The scattering length of the potential e^(−3r) (1 − 2e^(−r))² in the s wave, bounded by its Born series

In the continuum in three dimensions, H = −∇² + g v(r) (ħ = 1, mass ½), with v(r) = e^(−3r) (1 − 2e^(−r))². At zero energy and ℓ = 0 the radial function R approaches 1 − a/r. How tightly do N Born terms confine a at g = 250 and g = −48, and what changes with v multiplied by e^(−r)?

Bounds are rounded outwards (lower ones down, upper ones up), as is the limit on the eigenvalues x, but coefficients in formulas go to the nearest. Percentages, except shares of μ, come from the printed numbers.

Expand r R = Σ(−g)ⁿfₙ from the free solution f₀ = r. Later orders are bounded and solve −fₙ₊₁″ = v fₙ with fₙ₊₁(0) = 0. Then a = m₀g − m₁g² + m₂g³ − …, with mₙ = fₙ₊₁(∞).

v f₀ = r e^(−3r) − 4r e^(−4r) + 4r e^(−5r)
f₁ = 353/27000 − (2/27 + r/9)e^(−3r) + (1/8 + r/4)e^(−4r) − (8/125 + 4r/25)e^(−5r)
m₀ = 353/27000 ≈ 0.01307407
m₁ ≈ 0.0001198675, m₂ ≈ 1.337301×10⁻⁶, m₃ ≈ 1.599955×10⁻⁸, m₄ ≈ 1.959903×10⁻¹⁰, m₅ ≈ 2.419236×10⁻¹², m₆ ≈ 2.993499×10⁻¹⁴

These are moments of a positive measure μ on the eigenvalues x of the Birman–Schwinger kernel K = √v (−∇²)⁻¹ √v, and a = ∫ g dμ/(1 + gx). Here Tr K = 19/900 ≈ 0.021111 and Tr K² = 169/980000 ≈ 0.00017245, which exceeds each x², so 0 < x < 1/76. For g > −76, Jensen's inequality for dμ shows that (353g/27000)/(1 + 0.00916834g) is below a for repulsion and above it for attraction. For x dμ it gives a ≤ 353g/27000 − 0.000119868g²/(1 + 0.0111565g). For (1 − 76x)dμ, whose mean is (m₁ − 76m₂)/(m₀ − 76m₁) ≈ 0.00459939, it gives a ≥ 0.00609449g/(1 + 0.00459939g) + 0.00697958g/(1 + g/76). With m₀m₂ − m₁² ≈ 3.1158×10⁻⁹, m₀m₃ − m₁m₂ ≈ 4.8880×10⁻¹¹ and m₁m₃ − m₂² ≈ 1.2945×10⁻¹³, the two-point Gauss rule sharpens the first formula to (353g/27000 + 0.0000852399g²)/(1 + 0.0156881g + 0.0000415473g²). Decimals are shown rounded, while these formulas, the Born sums and the bounds use unrounded ones. The tables use such rules for N moments, fixing nodes at the ends of the range as needed (Radau, Lobatto), and gaps are relative to a as found by direct integration.

At g = 250 the series diverges, its radius being below m₀/m₁ ≈ 109.1:
N | Born sum | lower | upper | gap
1 | 3.269 | 0.76 | 3.27 | 218%
2 | −4.223 | 0.99 | 1.53 | 47%
3 | 16.67 | 1.115 | 1.30 | 16%
4 | −45.83 | 1.1432 | 1.194 | 4.4%
5 | 145.6 | 1.1456 | 1.1522 | 0.57%
6 | −445.1 | 1.150986 | 1.15187 | 0.077%
7 | 1382 | 1.151016 | 1.151101 | 0.0074%
Direct integration (uncertified) gives 1.151084, so the upper bound has 84% of the slack at N = 4.

At g = −48 the sector has no bound state, since 48 < 76:
N | Born sum | lower | upper | gap
1 | −0.6276 | −1.71 | −0.62 | 87%
2 | −0.9037 | −1.38 | −1.12 | 21%
3 | −1.052 | −1.285 | −1.222 | 5.0%
4 | −1.137 | −1.272 | −1.2581 | 1.1%
5 | −1.186 | −1.2611 | −1.259381 | 0.14%
6 | −1.216 | −1.259491 | −1.2594234 | 0.0054%
Direct integration (uncertified) gives −1.2594245, so the four-term sum misses by 9.7% and the Gauss rule by 0.11%.

With v multiplied by e^(−r):
v f₀ = r e^(−4r) − 4r e^(−5r) + 4r e^(−6r)
f₁ = 463/108000 − (1/32 + r/16)e^(−4r) + (8/125 + 4r/25)e^(−5r) − (1/27 + r/9)e^(−6r)
m₀ = 463/108000 ≈ 0.004287037
m₁ ≈ 0.00002787452, m₂ ≈ 2.386968×10⁻⁷, m₃ ≈ 2.132707×10⁻⁹
Now Tr K = 49/3600 ≈ 0.013611 and Tr K² = 89107/1045440000 ≈ 0.000085234, so 0 < x < 1/108. For g > −108, 0.00155163g/(1 + 0.00164130g) + 0.00273541g/(1 + g/108) ≤ a ≤ 463g/108000 − 0.0000278745g²/(1 + 0.00856326g). At g = 250 that is 0.481 ≤ a ≤ 0.518, around the integrated 0.49150, a gap of 7.5% instead of 16%. The Gauss rule (463g/108000 + 0.0000154537g²)/(1 + 0.0101068g + 0.0000100361g²) gives a ≥ 0.49052. Numerically, the largest x is 1/111.0 instead of 1/80.73, and its share of μ 68% instead of 63%.